The magnetization curve of the spin-(½, 1) XXZ bond-alternating chain

Each cell n ∈ ℤ has spins aₙ and bₙ of lengths ½ and 1 (ħ = 1), and

H = H₀ − h Sᶻ_total, with H₀ = Σₙ [aˣₙbˣₙ + aʸₙbʸₙ + 2 aᶻₙbᶻₙ + 0.5 (bˣₙaˣₙ₊₁ + bʸₙaʸₙ₊₁) + bᶻₙaᶻₙ₊₁].

Bound M, the ground state's Sᶻ per cell, for h ≥ 0.

Bounds on energies, M and h are rounded outwards (lower ones down, upper ones up). Widths come from the printed bounds.

Let e(h) be the ground-state energy per cell. At h = 2.7, the translates of

K = 0.5 (aˣ₁bˣ₁ + aʸ₁bʸ₁) + 0.5 (aˣ₂bˣ₂ + aʸ₂bʸ₂) + 1.25 aᶻ₁bᶻ₁ + 0.75 aᶻ₂bᶻ₂ + 0.25 (bˣ₁aˣ₂ + bʸ₁aʸ₂) + 0.25 (bˣ₂aˣ₃ + bʸ₂aʸ₃) + 0.75 bᶻ₁aᶻ₂ + 0.25 bᶻ₂aᶻ₃ − 1.25 aᶻ₁ − 1.2 aᶻ₂ − 0.25 aᶻ₃ − 1.75 bᶻ₁ − 0.95 bᶻ₂

add up to H. The lowest sectors of K begin at −3.088 for total Sᶻ = ½ (18 states), −3.103 for 3/2 (12), −3.027 for 5/2 (5) and −2.55 for 7/2 (1). So e(2.7) ≥ −3.103.

Below, L ≤ e comes in the same way from clusters of up to seven spins, with the best added operator that cancels between translates. These are separate certificates, which are not printed, and L(2.7) = −3.07654 improves on the bound from K. A matrix-product state with ⟨H₀⟩ ≤ ε and magnetization m (both rounded safely) gives e ≤ U = ε − hm, rounded up. Reversing all spins shows that M ≥ 0 for h > 0. A ground state at h is a trial state at h′, so (h′ − h)M ≤ U(h) − L(h′), and the best h′ on each side gives the last column. A cluster certificate proves M = 1.5 for h > 3.550.

h | ε | m | U | L | proved M
0 | −1.7265 | 0.5 | −1.7265 | −1.72654 | within ±0.51
0.3 | −1.7265 | 0.5 | −1.8765 | −1.87654 | 0.49986 to 0.50002
0.6 | −1.7265 | 0.5 | −2.0265 | −2.02654 | 0.49993 to 0.50002
0.9 | −1.7265 | 0.5 | −2.1765 | −2.17654 | 0.49995 to 0.50003
1.2 | −1.7265 | 0.5 | −2.3265 | −2.32654 | 0.49996 to 0.50003
1.5 | −1.7265 | 0.5 | −2.4765 | −2.47654 | 0.49997 to 0.50004
1.8 | −1.7265 | 0.5 | −2.6265 | −2.62654 | 0.49997 to 0.50005
2.1 | −1.7265 | 0.5 | −2.7765 | −2.77654 | 0.49998 to 0.50007
2.4 | −1.7265 | 0.5 | −2.9265 | −2.92654 | 0.49998 to 0.50014
2.7 | −1.7265 | 0.5 | −3.0765 | −3.07654 | 0.49 to 0.62
3 | −0.9039 | 0.7831 | −3.2532 | −3.2615 | 0.58 to 0.95
3.3 | −0.0922 | 1.0409 | −3.5271 | −3.5368 | 0.88 to 1.25
3.6 | 1.5 | 1.5 | −3.9 | −3.9 | 1.5

The trial energy −1.7265 − 0.5h exceeds L(0) by at most 0.00004 and L(2.7) by at most 0.00004, so 0.5 − 0.00004/h ≤ M ≤ 0.5 + 0.00004/(2.7 − h) in between. For 0.675 ≤ h ≤ 2.025, this keeps M within 0.49994 to 0.50006, where 1/2 is 1/3 of saturation. The trial state at h = 0 has, averaged over n, ⟨aᶻₙ⟩ = −0.416, ⟨bᶻₙ⟩ = 0.916, ⟨aˣₙbˣₙ + aʸₙbʸₙ⟩ = −0.364, ⟨aᶻₙbᶻₙ⟩ = −0.450, ⟨bˣₙaˣₙ₊₁ + bʸₙaʸₙ₊₁⟩ = −0.139 and ⟨bᶻₙaᶻₙ₊₁⟩ = −0.394.

At h = 1.5, the rows 0 and 2.7 give (−1.72654 + 2.4765)/1.5 ≤ M ≤ (−2.4765 + 3.07654)/1.2. That interval depends on the cluster (a run of sites in the order a₁, b₁, a₂, …) as follows. The row a₁…a₃ beats the −3.103 of K on the same cluster, because K has only simple weights and no other added operator.

best of up to three clusters of each length, by the sum of both L | L(0) | L(2.7) | M(1.5) | width, as a part of saturation | time
b₁a₂b₂ | −1.744 | −3.275 | 0.48 to 0.67 | 13% | 0.1 s
a₁…b₂ | −1.7346 | −3.0844 | 0.494 to 0.507 | 0.87% | 0.1 s
a₁…a₃ | −1.72737 | −3.07714 | 0.4994 to 0.5006 | 0.080% | 0.2 s
a₁…b₃ | −1.72692 | −3.07692 | 0.49972 to 0.50035 | 0.042% | 0.4 s
first table (up to 7 spins) | −1.72654 | −3.07654 | 0.49997 to 0.50004 | 0.0047% | 3 s

The rounded table can't prove an exactly flat plateau, but it limits how wide one can be. A state of magnetization M has ⟨H₀⟩ ≥ L + hM for every row of the first table. To be a ground state it must lie at or below every trial energy, which is possible only between the fields listed here for chosen values of M.

M | ⟨H₀⟩ ≥ | lowest h | highest h
0 | −1.72654 | 0 | (−1.7265 + 1.72654)/0.5 ≤ 0.01
1/2 | −1.72654 | 0 | (−0.9039 + 1.72654)/(0.7831 − 0.5) ≤ 2.91
1 | −0.2368 | (−0.2368 + 0.9039)/(1 − 0.7831) ≥ 3.07 | (1.5 + 0.2368)/(1.5 − 1) ≤ 3.48